A one-dimensional cluster ABCD with contact forces

The real line holds one particle A of mass 2, one particle B of mass 1, one particle C of mass 3 and one particle D of mass 1. H = Σpᵢ²/2mᵢ + Σgᵢⱼδ(xᵢ − xⱼ) over six pairs (ħ = 1), where g(AB) = 0, g(AC) = −2, g(AD) = −3, g(BC) = 1, g(BD) = −2 and g(CD) = −1. Is ABCD stable, and where is the bottom E of its spectrum?

Decimal bounds, including those on the margin of stability, are rounded outwards (lower ones down, upper ones up). Percentages come from the printed bounds.

A pair of reduced mass μ has the cusp exp(−κ|x|), with κ = −μg: κ(AB) = 0 × 2/3 = 0, κ(AC) = 2 × 6/5 = 12/5, κ(AD) = 3 × 2/3 = 2, κ(BC) = −1 × 3/4 = −3/4, κ(BD) = 2 × 1/2 = 1 and κ(CD) = 1 × 3/4 = 3/4. So AC is bound at −½ × 12/5 × 2 = −12/5, AD is bound at −½ × 2 × 3 = −3, BD is bound at −½ × 1 × 2 = −1 and CD is bound at −½ × 3/4 × 1 = −3/8.

Hall–Post: the internal kinetic energy is the sum of the pairs' relative ones with weights (mᵢ + mⱼ)/7, and each weight divides that pair's energy. Dropping the BC repulsion leaves E ≥ −(12/5)/(5/7) − 3/(3/7) − 1/(2/7) − (3/8)/(4/7) = −11613/800 ≥ −14.5163.

Barta: E is at least the least Hψ/ψ of any positive ψ. The product ψ of the six cusps cancels every δ, and decays in each gap at the rate a = Σκ of the pairs spanning it. With vᵢ = −∂ᵢ ln ψ/mᵢ, the twelve orderings up to reflection have
ordering | a | v | Hψ/ψ = −Σ½mv² | probability
ABCD | 22/5, 93/20, 15/4 | −11/5, −1/4, 3/10, 15/4 | −963/80 | 0.0052
ABDC | 22/5, 93/20, 12/5 | −11/5, −1/4, 9/4, 4/5 | −669/80 | 0.0081
ACBD | 22/5, 2, 15/4 | −11/5, 4/5, −7/4, 15/4 | −1149/80 | 0.0120
ACDB | 22/5, 2, 1/4 | −11/5, 4/5, 7/4, 1/4 | −589/80 | 0.1803
ADBC | 22/5, 83/20, 12/5 | −11/5, 1/4, 7/4, 4/5 | −589/80 | 0.0091
ADCB | 22/5, 83/20, 1/4 | −11/5, 1/4, 13/10, 1/4 | −119/16 | 0.0869
BACD | 1/4, 93/20, 15/4 | −1/4, −11/5, 3/10, 15/4 | −963/80 | 0.0910
BADC | 1/4, 93/20, 12/5 | −1/4, −11/5, 9/4, 4/5 | −669/80 | 0.1422
BCAD | 1/4, 83/20, 15/4 | −1/4, −13/10, 1/5, 15/4 | −771/80 | 0.1020
BDAC | 1/4, 2, 12/5 | −1/4, −7/4, −1/5, 4/5 | −41/16 | 0.3306
CABD | 12/5, 2, 15/4 | −4/5, 1/5, −7/4, 15/4 | −153/16 | 0.0220
CBAD | 12/5, 83/20, 15/4 | −4/5, −7/4, 1/5, 15/4 | −153/16 | 0.0106
The least value, in ACBD, proves E ≥ −1149/80 = −14.3625. The probabilities go as 1/Πa, and averaging with their unrounded values gives E ≤ −6.7700.

The v need not be a gradient. Squaring ∂ᵢ + mᵢvᵢ proves E ≥ −max Σ½mv² whenever the separation speeds of two neighbours, before and after their exchange, add up to at least −2g: 0 for AB, 4 for AC, 6 for AD, −2 for BC, 4 for BD and 2 for CD. The optimum rounds to this, with v reversed and negated in mirror images.
ordering | v | Σ½mv²
ABCD | −1.71, −0.24, 0.17, 3.15 | 7.9575
ABDC | −2.08, −0.72, 1.96, 0.98 | 7.947
ACBD | −1.55, 0.73, −1.68, 2.58 | 7.94125
ACDB | −2.21, 0.33, 1.84, 1.58 | 7.98845
ADBC | −2.28, 0.63, 1.95, 0.66 | 7.9515
ADCB | −2.35, 0.69, 1.18, 0.47 | 7.9596
BACD | −0.45, −1.92, 0.51, 2.76 | 7.9866
BADC | −0.76, −2.12, 1.44, 1.19 | 7.94415
BCAD | −0.44, −1.21, 0.36, 3.32 | 7.93375
BDAC | −1.9, −2.45, −0.01, 1.45 | 7.9601
CABD | −1.03, 0.69, −1.42, 3.13 | 7.9741
CBAD | −0.64, −1.87, 0.24, 3.33 | 7.9649
In BCAD, for instance, BC has −0.77 − 1.23 = −2 with CBAD, CA has 1.57 + 2.43 = 4 with BACD and AD has 2.96 + 3.04 = 6 with BCDA. Hence E ≥ −7.98845.

For an upper bound, let the rate in a gap depend freely on the two groups that it separates: a = 4.5 for A–BCD, 0.85 for B–ACD, 3.3 for C–ABD, 3.4 for D–ABC, 4.8 for AB–CD, 2.9 for AC–BD and 4.2 for AD–BC.
ordering | probability, rounded to sum to 1 | v | Σ½mv² | contacts Σga
ABCD | 0.0219 | −2.25, −0.3, 7/15, 3.4 | 11.21 | 4.8 − 3.4 = 1.4
ABDC | 0.0225 | −2.25, −0.3, 1.5, 1.1 | 8.048 | −9.6 − 3.3 = −12.9
ACBD | 0.0362 | −2.25, 8/15, −0.5, 3.4 | 11.39 | −9 + 2.9 − 6.8 = −12.9
ACDB | 0.1449 | −2.25, 8/15, 2.05, 0.85 | 7.952 | −9 − 2.9 − 1.7 = −13.6
ADBC | 0.0258 | −2.25, 0.3, 0.9, 1.1 | 7.328 | −13.5 − 8.4 + 3.3 = −18.6
ADCB | 0.1000 | −2.25, 0.3, 67/60, 0.85 | 7.339 | −13.5 − 4.2 + 0.85 = −16.85
BACD | 0.1158 | −0.85, −1.975, 7/15, 3.4 | 10.37 | −9.6 − 3.4 = −13
BADC | 0.1194 | −0.85, −1.975, 1.5, 1.1 | 7.202 | −14.4 − 3.3 = −17.7
BCAD | 0.1324 | −0.85, −67/60, 0.4, 3.4 | 8.172 | 0.85 − 8.4 − 10.2 = −17.75
BDAC | 0.1976 | −0.85, −2.05, −0.2, 1.1 | 4.318 | −1.7 − 8.7 − 6.6 = −17
CABD | 0.0494 | −1.1, 0.2, −0.5, 3.4 | 7.760 | −6.6 − 6.8 = −13.4
CBAD | 0.0341 | −1.1, −0.9, 0.4, 3.4 | 8.160 | 3.3 − 10.2 = −6.9
The unrounded entries give E ≤ −7.5154, and sums of 3, 8 and 24 such functions give −7.5825, −7.6383 and −7.6588 (0.75 s).

Against E ≤ −7.6588, relative gaps are 90% for Hall–Post, 88% for Barta and 3.9% for the unrounded v, whose bound is −7.9609 (20 ms). Dropping the BC repulsion lowers that to −8.561. Uncertified, the optimum's multipliers (and the trial state) give probability 0.125 (0.168) to BDAC, 0.148 (0.145) to BCAD and 0.124 (0.139) to ACDB, the trial state's three likeliest orderings, while ⟨δ⟩ is 0.55 (0.69) for AB, 2.76 (2.74) for AC, 2.30 (2.29) for AD, 0.37 (0.55) for BC, 1.06 (0.88) for BD and 1.74 (1.76) for CD.

The same bound on the fragments gives thresholds of at least −7.1503 for B + ACD, at least −4.3159 for C + ABD, −17/5 for AC + BD, −3 for AD + BC, at least −2.4001 for D + ABC, at least −1.3118 for A + BCD and −3/8 for AB + CD. So ABCD is stable, by at least 0.5085, or about 6.6% of |E|.